A lower bound worked in full for nitric acid (HNO₃), (4e, 3o)

The model geometry is planar Cs, with these bond lengths in Å: N–O1 1.38; N–O2 1.19; N–O3 1.20; O1–H 0.97. Angles: O2–N–O1 114°, O3–N–O1 116°, H–O1–N 104°. Dihedral: O2–N–O1–H 180°. H is the Coulomb Hamiltonian of 4 electrons in the 3 natural orbitals of a ¹A′ CASSCF/cc-pVDZ solution, with 14 inner orbitals (13 a′, 1 a″) kept full.

Orbitals (Cs labels; main atomic weights):
1 (a″): π(N–O2, N–O3); N 2p 51%, O3 2p 32%
2 (a″): nonbonding π; O2 2p 56%, O3 2p 42%
3 (a″): π*(N–O2, N–O3); N 2p 43%, O2 2p 27%

With E_pq = Σ_σ a†_pσ a_qσ, and leaving out the constant energy of the nuclei and inner orbitals, H = Σ h_pq E_pq + ½ Σ (pq|rs)(E_pq E_rs − δ_qr E_ps). The integrals below, rounded to whole millihartrees (mEh), define this finite model, whose lower bounds say nothing about the continuum. Those not related to them by permutation symmetry are zero.
h₁₁ = −2020, h₂₂ = −1757, h₃₃ = −1533, h₁₂ = 27, h₁₃ = 26, h₂₃ = −5
(11|11) = 524, (22|22) = 515, (33|33) = 534, (11|22) = 444, (11|33) = 505, (22|33) = 489
(12|12) = 135, (13|13) = 124, (23|23) = 172
(11|12) = 23, (11|13) = −48, (11|23) = 42, (12|13) = 33, (12|22) = −20, (12|23) = 138, (12|33) = −16, (13|22) = 66, (13|23) = −3, (13|33) = −12, (22|23) = −43, (23|33) = −14

Enclose its lowest singlet energy E by a trial state and a certificate short enough to check.

Energy bounds are rounded outwards (lower ones down, upper ones up), and floors on eigenvalues are rounded down. Gaps come from the printed energies.

The determinant Φ with occupations |220⟩ has E₀ = 2h₁₁ + 2h₂₂ + (11|11) + (22|22) + 4(11|22) − 2(12|12) = −5009. These orthogonal functions have its spin:
E₃₂²Φ/2, with coupling to Φ (23|23) = 172, lies −2h₂₂ + 2h₃₃ − (22|22) + (33|33) − 4(11|22) + 4(11|33) + 2(12|12) − 2(13|13) = 733 above it
E₃₁²Φ/2, with coupling to Φ (13|13) = 124, lies −2h₁₁ + 2h₃₃ − (11|11) + (33|33) − 4(11|22) + 4(22|33) + 2(12|12) − 2(23|23) = 1090 above it
On Φ and these, H − E₀ has the lower triangle [0; 172, 733; 124, 135, 1090]. The coefficients 1, −0.21, −0.08 give E ≤ −5009 − 48.2427/1.0505 ≤ −5054.92. Full CI, which is numerically exact, gives E ≤ −5054.957, so the correlation energy E₀ − E is 45.957 mEh.

On 4 electrons, H is a sum over pairs of K = (h + h′)/3 + v, where h and h′ act on the pair's two electrons and v is their repulsion. A singlet has on average 3 singlet and 3 triplet pairs. Each costs at least K's lowest eigenvalue for its spin (the D condition). The normalized pair 11 has 2×(−2020)/3 + 524 = −822.7, and 12 has (−2020 − 1757)/3 + 444 ± 135. Here are K's blocks, as rounded lower triangles, each with a floor on its eigenvalues that was proved by exact elimination.
Singlet 11, 12, 13, 22, 23, 33: [−822.7; 45.3, −680.0; −55.6, 73.3, −555.3; 135.0, −15.6, 195.2, −656.3; 46.7, 212.7, −10.0, −63.2, −435.7; 124.0, −4.2, −4.7, 172.0, −22.2, −488.0] ≥ −975.0
Triplet 12, 13, 23: [−950.0; 7.3, −803.3; 63.3, −4.0, −779.7] ≥ −971.4
So E ≥ −3×975.0 − 3×971.4 = −5839.2, a gap of 1706% of the correlation energy.

Holes give the Q condition. The full shell has the Fock elements F₁₁ = −2020 + 524 + 2×444 − 135 + 2×505 − 124 = 143, F₂₂ = −1757 + 515 + 2×444 − 135 + 2×489 − 172 = 317, F₃₃ = −1533 + 534 + 2×505 − 124 + 2×489 − 172 = 693, F₁₂ = 1, F₁₃ = −40 and F₂₃ = −11, and the energy tr(h + F) = −4157. Its 2 holes have −F for h and the same repulsion, and form one singlet pair.
Singlet 11, 12, 13, 22, 23, 33: [238.00; 31.11, 119.00; −11.31, 86.00, −207.00; 135.00, −29.70, 195.16, −119.00; 46.67, 244.00, −20.00, −45.25, −349.00; 124.00, −4.24, 39.60, 172.00, −4.24, −852.00] ≥ −897.96
So E ≥ −4157 − 897.96 = −5054.96, which is exact but for rounding, since any state of one pair is allowed.